Temple's inequality for a particle on the 3-sphere

(a) A particle on the unit 3-sphere has H = −∇² + V with V = −cos θ + (1/4) cos²θ (ħ²/2m = 1), where θ is the angle from a pole. E₀ is its lowest energy. Enclose E₀ from the mean and variance of H in simple states, with a proved bound on the next level.
(b) As in (a), with V = −cos θ + 9 cos²θ.

Bounds are rounded outwards (lower ones down, upper ones up), ρ is rounded down, and energy variances are rounded up. Gaps and percentages come from the rounded numbers as printed.

(a) The ground state has no node, so work among functions of θ alone. Here ∇²ψ = ψ″ + 2ψ′ cot θ, with weight sin²θ. With c = cos θ ∈ [−1, 1], V = c²/4 − c.

Let E₁ be the next level in this sector. Without V, level n is n(n + 2). Since
  V + 3/4 = c²/4 − c + 3/4 = (1 − c)(3/4 − c/4) ≥ 0
min–max gives E₁ ≥ 3 − 3/4 = 9/4.

If E₁ ≥ ρ, then (H − E₀)(H − ρ) ≥ 0, so a state of mean energy η < ρ and variance σ² gives Temple's bounds η − σ²/(ρ − η) ≤ E₀ ≤ η. Take ρ = 9/4.

For ψ = 1 + 8c/25, Hψ = 2c³/25 − 7c²/100 − c/25. Averaging over the normalized measure, ⟨cⁿ⁺²⟩/⟨cⁿ⟩ = (n + 1)/(n + 4) and odd moments vanish, so ⟨c²⟩ = 1/4, ⟨c⁴⟩ = 1/8 and ⟨c⁶⟩ = 5/64. Then
  ‖ψ‖² = ⟨64c²/625 + 16c/25 + 1⟩ = 16/625 + 1 = 641/625
  (ψ, Hψ) = ⟨16c⁴/625 + 36c³/625 − 207c²/2500 − c/25⟩ = 2/625 − 207/10000 = −7/400
  ‖Hψ‖² = ⟨4c⁶/625 − 7c⁵/625 − 3c⁴/2000 + 7c³/1250 + c²/625⟩ = 1/2000 − 3/16000 + 1/2500 = 57/80000
so η = (−7/400)/(641/625) = −175/10256 and σ² = (57/80000)/(641/625) − (175/10256)² < 0.000404. Thus E₀ ≥ −175/10256 − 0.000404/(9/4 + 175/10256) > −0.017242.

So −0.017242 ≤ E₀ ≤ −0.017063, a gap of 0.024% of the zero-point energy (0.733). Numerically (uncertified) E₀ ≈ −0.0171059. On the same scale the lower bound misses it by 0.019%, and the upper by 0.0059%. With the numerical E₁ ≈ 3.154 for ρ, this state would give about −0.0171906 (uncertified).

(b) With c = cos θ ∈ [−1, 1], V = 9c² − c.

Without V, level n is n(n + 2). Since
  V + 1/36 = 9c² − c + 1/36 = 9(c − 1/18)² ≥ 0
min–max gives E₁ ≥ 3 − 1/36 = 107/36.

Take ρ = 47/16.

For ψ = 1, Hψ = 9c² − c. Averaging over the normalized measure, ⟨cⁿ⁺²⟩/⟨cⁿ⟩ = (n + 1)/(n + 4) and odd moments vanish, so ⟨c²⟩ = 1/4 and ⟨c⁴⟩ = 1/8. Then
  (ψ, Hψ) = ⟨9c² − c⟩ = 9/4
  ‖Hψ‖² = ⟨81c⁴ − 18c³ + c²⟩ = 81/8 + 1/4 = 83/8
so η = 9/4 and σ² = 83/8 − (9/4)² = 85/16. Thus E₀ ≥ 9/4 − (85/16)/(47/16 − 9/4) = −241/44 > −5.48.

For ψ = 1 − 2c²/3, (H − 2)ψ = −6c⁴ + 2c³/3 + 5c² − c − 2/3. With ⟨c⁶⟩ = 5/64 and ⟨c⁸⟩ = 7/128 as well,
  ‖ψ‖² = ⟨4c⁴/9 − 4c²/3 + 1⟩ = 1/18 − 1/3 + 1 = 13/18
  (ψ, (H − 2)ψ) = ⟨4c⁶ − 4c⁵/9 − 28c⁴/3 + 4c³/3 + 49c²/9 − c − 2/3⟩ = 5/16 − 7/6 + 49/36 − 2/3 = −23/144
  ‖(H − 2)ψ‖² = ⟨36c⁸ − 8c⁷ − 536c⁶/9 + 56c⁵/3 + 95c⁴/3 − 98c³/9 − 17c²/3 + 4c/3 + 4/9⟩ = 63/32 − 335/72 + 95/24 − 17/12 + 4/9 = 29/96
so η = 2 + (−23/144)/(13/18) = 185/104 and σ² = (29/96)/(13/18) − (23/104)² < 0.37. Thus E₀ ≥ 185/104 − 0.37/(47/16 − 185/104) > 1.45.

So 1.45 ≤ E₀ ≤ 1.78, a gap of 19% of the zero-point energy (1.77). Numerically (uncertified) E₀ ≈ 1.740. On the same scale the lower bounds −5.48 and 1.45 miss it by 408% and 16%, and the upper bounds 2.25 and 1.78 by 29% and 2.3%. With the numerical E₁ ≈ 7.071 for ρ, the last state would give about 1.709 (uncertified).